Exactly solvable pieces for the spin-1/2 Heisenberg model on the simplex-decorated quartz net, J = (1, 1/2, 1, 1)

Spins 1/2 sit on the infinite quartz net with every site replaced by a fully connected group of sites, one for each of its bonds. Its 3D cell has twelve sites (A1 to A12), and A12(−1,−1,0) is A12 shifted by (−1,−1,0) cells. Each cell's 24 bonds form four symmetry classes:
class 1, J₁ = 1: A1–A3, A2–A9, A4–A7, A5–A11, A6–A10, A8–A12 (making dimers)
class 2, J₂ = 1/2: A1–A12, A2–A4, A3–A8, A5–A6, A7–A9, A10–A11 (making dimers)
class 3, J₃ = 1: A1–A8, A2–A7, A3–A12, A4–A9, A5–A10, A6–A11 (making dimers)
class 4, J₄ = 1: A1–A2, A3–A5, A4–A12(−1,−1,0), A6–A8(0,−1,0), A7–A10(−1,0,−1), A9–A11(0,0,−1) (making dimers)
H = Σ J Sᵢ·Sⱼ counts each bond once, with ħ = 1. Bound the ground-state energy per site, e.

Decimal bounds are rounded outwards (lower ones down, upper ones up). Gaps and percentages come from the printed numbers.

Let cₖ be the mean of ⟨S·S⟩ over class k. The classes have 1/2, 1/2, 1/2 and 1/2 bonds per site, so e = (1/2)c₁ + (1/4)c₂ + (1/2)c₃ + (1/2)c₄. An operator inequality on a small piece, averaged over its symmetry copies, constrains c₁, c₂, c₃ and c₄ in any state. Minimizing e under such constraints gives a lower bound. A piece's sites are numbered as listed, and a sum of spins shares its letter with its quantum number.

Single bonds allow −3/4 ≤ c₁, c₂, c₃, c₄ ≤ 1/4, so e ≥ −21/16, with the optimum c = (−3/4, −3/4, −3/4, −3/4).

Stars.
(a) On the three-arm star {A1, A2, A3, A8}, K = S₂+S₃+S₄ and T = S₁+K give S₁·K = (1/2)T(T+1) − (1/2)K(K+1) − 3/8, with minimum −5/4 at (K, T) = (3/2, 1) (next −3/4 at (1/2, 0), then 1/4 at (1/2, 1)). Its bonds 1–3 (class 1), 1–4 (class 3) and 1–2 (class 4) give c₁ + c₃ + c₄ ≥ −5/4, which the last optimum's −9/4 violates.
(b) On the four-arm star {A1, A2, A3, A8, A12}, K = S₂+S₃+S₄+S₅ and T = S₁+K give S₁·K = (1/2)T(T+1) − (1/2)K(K+1) − 3/8, with minimum −3/2 at (K, T) = (2, 3/2) (next −1 at (1, 1/2), then 0 at (0, 1/2)). Its bonds 1–3 (class 1), 1–5 (class 2), 1–4 (class 3) and 1–2 (class 4) give c₁ + c₂ + c₃ + c₄ ≥ −3/2, which the last optimum's −3 violates.
By (a) and (b), e = (1/4)(c₁ + c₃ + c₄) + (1/4)(c₁ + c₂ + c₃ + c₄) ≥ −5/16 − 3/8 = −11/16, now at c = (−1/4, −1/4, −3/4, −1/4).

Simplices.
(c) On the triangle {A1, A8, A12}, T = S₁+S₂+S₃ gives S₁·S₂ + S₁·S₃ + S₂·S₃ = (1/2)T(T+1) − 9/8, with minimum −3/4 at T = 1/2 (next 3/4 at 3/2). Its bonds 2–3 (class 1), 1–3 (class 2) and 1–2 (class 3) give c₁ + c₂ + c₃ ≥ −3/4, which the last optimum's −5/4 violates.
They gain nothing, as c = (−1/4, −1/4, −1/4, −3/4) has the same energy and satisfies the earlier ones and the one inequality kept for these pieces.

Complete multipartite pieces.
(d) On the square {A1, A3, A8, A12} (opposite corners first), K = S₁+S₂, L = S₃+S₄ and T = K+L give K·L = (1/2)T(T+1) − (1/2)L(L+1) − (1/2)K(K+1), with minimum −2 at (K, L, T) = (1, 1, 0) (next −1 at (1, 1, 1)). Its bonds 1–4, 2–3 (class 2) and 1–3, 2–4 (class 3) give 2c₂ + 2c₃ ≥ −2, which the last optimum's −1 satisfies.
They gain nothing, as c = (−1/4, −1/4, −1/4, −3/4) still satisfies all 3 inequalities kept for these pieces. The others are 2c₁ + 2c₂ ≥ −2, from equal weights on the square {A1, A8, A3, A12} (opposite corners first); and 2c₁ + 2c₃ ≥ −2, from equal weights on the square {A1, A12, A3, A8} (opposite corners first).

Pieces with weighted inner bonds.
(e) On the tailed triangle {A1, A2, A3, A8}, K = S₃+S₄, L = S₂+K and T = S₁+L give 2S₁·L + S₃·S₄ = T(T+1) − L(L+1) + (1/2)K(K+1) − 3/2, with minimum −9/4 at (K, L, T) = (0, 1/2, 0) and (1, 3/2, 1) (next −5/4 at (1, 1/2, 0)). Its bonds 1–3 (class 1), 3–4 (class 2), 1–4 (class 3) and 1–2 (class 4), counted with their weights, give 2c₁ + c₂ + 2c₃ + 2c₄ ≥ −9/4, which the last optimum's −11/4 violates.
By (e), e = (1/4)(2c₁ + c₂ + 2c₃ + 2c₄) ≥ −9/16, now at c = (−1/8, 0, −1/4, −3/4).

Trial states give upper bounds.
Put A2, A3, A4, A8, A10 and A11 down and A1, A5, A6, A7, A9 and A12 up in every cell. Then 6 of 6, 0 of 6, 6 of 6 and 6 of 6 bonds are antiparallel, so c = (−1/4, 1/4, −1/4, −1/4) and e ≤ −5/16 = −0.3125.
On each antiparallel bond, with i up and j down, now apply exp(−2iθ SˣᵢSʸⱼ), and write s = sin θ, u = cos θ. These gates commute, and a partner of spin S shortens a site's mean spin by u^(2S). Summing 2S over a site's partners gives m = 3. With g = uᵐ⁻¹, a gated bond's ⟨S·S⟩ is multiplied by gᵢgⱼ + s(gᵢ + gⱼ), and any other's by u^(2S) for each partner that its ends don't share:
  c₁ = −(1/4)u⁴ − (1/2)su²
  c₂ = (1/4)u²
  c₃ = −(1/4)u⁴ − (1/2)su²
  c₄ = −(1/4)u⁴ − (1/2)su²
At s = 0.37, c ≈ (−0.3459, 0.2158, −0.3459, −0.3459) and e ≤ −0.4649.
Or isolate the tetrahedra {A1, A12, A3, A8}, {A2, A4, A7, A9} and {A5, A6, A10, A11}, repeated in every cell. Rotation-averaged ground states make all other bonds vanish. On {A1, A12, A3, A8}, K = S₁+S₂, L = S₃+S₄ and T = K+L give K·L + (1/2)S₃·S₄ + (1/2)S₁·S₂ = (1/2)T(T+1) − (1/4)L(L+1) − (1/4)K(K+1) − 3/4, with minimum −7/4 at (K, L, T) = (1, 1, 0). So e ≤ (−3 × 7/4)/12 = −7/16 = −0.4375.

Each row keeps the pieces above it, except in the last column. Gaps run from the exact fractions above to the −0.4649 of the gated state, relative to its magnitude.
pieces added | inequalities kept for these pieces (the strongest for each left side) | e ≥ | gap | e ≥ from these and single bonds
single bonds | 8 | −1.3125 | 182% | −1.3125
stars | 11 | −0.6875 | 48% | −0.6875
simplices | 1 | −0.6875 | 48% | −0.8125
complete multipartite pieces | 3 | −0.6875 | 48% | −1.0000
pieces with weighted inner bonds | 25 | −0.5625 | 21% | −0.5625
The last column also rests on:
  for simplices, e = (1/4)(−c₂) + (1/2)c₄ + (1/2)(c₁ + c₂ + c₃) ≥ −1/16 − 3/8 − 3/8 = −13/16
  for complete multipartite pieces, e = (1/2)c₄ + (1/16)(2c₂ + 2c₃) + (1/16)(2c₁ + 2c₂) + (3/16)(2c₁ + 2c₃) ≥ −3/8 − 1/8 − 1/8 − 3/8 = −1
Of the inequalities kept in all rows together, 33 aren't printed above, as no bound in the table needs them.

So −0.5625 ≤ e ≤ −0.4649. With e ≤ −0.4649, single bonds and the lettered inequalities force c₄ ≤ −0.054.

Varying J₂ alone also uses:
  c₂ + c₄ ≥ −1, from equal weights on the two-arm star {A1, A2, A12}
  4c₁ + 4c₂ + 4c₃ + 3c₄ ≥ −15/4, from weights 3 (1–2, 1–3, 1–4, 1–5) and 1 (3–4, 3–5, 4–5) on the 5-site piece {A1, A2, A3, A8, A12}
The bound is then a broken line:
J₂ | optimal c | e ≥
0 to 1/2 | (−1/4, 1/4, −3/4, −1/4) | −5/8 + (1/8)J₂
1/2 to 1 | (−1/8, 0, −1/4, −3/4) | −9/16
1 to 5/4 | (0, −1/4, −1/8, −3/4) | −7/16 − (1/8)J₂
5/4 to 2 | (1/4, −3/4, −1/4, −1/4) | −1/8 − (3/8)J₂